Proving the ground-state spin of a seven-site cluster with 13 bonds as the repulsion varies

The seven sites have one orbital each, and the 13 bonds are 1–2–3–4–5–6, 1–3, 1–4, 1–5, 1–6, 2–6, 3–6, 4–7 and 5–7. The Hamiltonian is H = −t Σ hᵢⱼ + U Σ nᵢ↑nᵢ↓, where hᵢⱼ = Σσ (c†ᵢσ cⱼσ + h.c.) hops along a bond. Here t = −1, so energies are in units of |t|.

E(S) is the finite model's lowest energy with four electrons and total spin S. Which spin is lowest at each point of 8 ≤ U ≤ 24?

Lower bounds are rounded down, intervals where the spin is proved are rounded inwards, and those that contain a crossing outwards. Percentages come from the printed intervals.

The one-electron levels are −2, −1.793, −1, −0.584, 0, 1.466 and 3.911, so four free electrons close a shell below a gap of 0.793. Values on a grid prove nothing in between, but each E is a minimum of functions linear in U, and so is concave. It therefore lies above the chord through any two lower bounds, between their points, and below the straight line ⟨H(U)⟩ of any one trial state, whose slope is that state's number of doubly occupied sites. The lower bounds below come from verified Cholesky factorizations (the numbers of multiplets are 196 for S = 0, 210 for S = 1 and 35 for S = 2; 0.1 s in all), and the lines from the lowest state at each point, rounded upwards.

U | E(0) ≥ | line above E(0) | E(1) ≥ | line above E(1) | E(2) ≥ | line above E(2)
8 | −5.7112 | −6.2752 + 0.0706U | −5.5453 | −5.7901 + 0.0307U | −5.3769 | −5.3768
14 | −5.4479 | −5.8271 + 0.0271U | −5.4325 | −5.5936 + 0.0116U | −5.3769 | −5.3768
16 | −5.3999 | −5.7396 + 0.0213U | −5.4121 | −5.5563 + 0.0091U | −5.3769 | −5.3768
24 | −5.2837 | −5.5217 + 0.01U | −5.3627 | −5.4641 + 0.0043U | −5.3769 | −5.3768

The lines above E(0) from U = 8 and 14 meet at U ≈ 10.301, at a height of −5.5479. The nearest rival chord, under E(1), is at −5.5020 there and clears both ends too, so S = 0 on that whole interval. Between U = 14 and 16, the chord under E(1) minus the line −5.8271 + 0.0271U above E(0) goes from 0.0152 to −0.0186, which gives S = 0 from 14 up to 14.89. Between U = 16 and 14, the chord under E(0) minus the line −5.5563 + 0.0091U above E(1) goes from 0.0108 to −0.0190, which gives S = 1 from 16 down to 15.28. Between U = 24 and 16, the chord under E(1) minus the line −5.3768 above E(2) goes from 0.0141 to −0.0353, which gives S = 2 from 24 down to 21.72. The points were chosen one at a time, each near the middle of a long stretch that was still open. Using every interval's chords and the lines from its two ends, they decide this much:

point added | proved | share of the range left open
8 and 24 | S = 0 on (8, 10.78); S = 2 on (22.77, 24) | 75%
16 | S = 0 on (8, 13.13); S = 1 on (15.64, 20.27); S = 2 on (21.72, 24) | 25%
14 | S = 0 on (8, 14.89); S = 1 on (15.28, 20.27); S = 2 on (21.72, 24) | 12%

The singlet and the triplet cross somewhere in 14.89 ≤ U ≤ 15.28. At U = 16 their lines' slopes are 0.0213 and 0.0091, so raising U favours the triplet. The triplet and the quintet cross somewhere in 20.27 ≤ U ≤ 21.72. At U = 24 their lines' slopes are 0.0043 and 0, so raising U favours the quintet.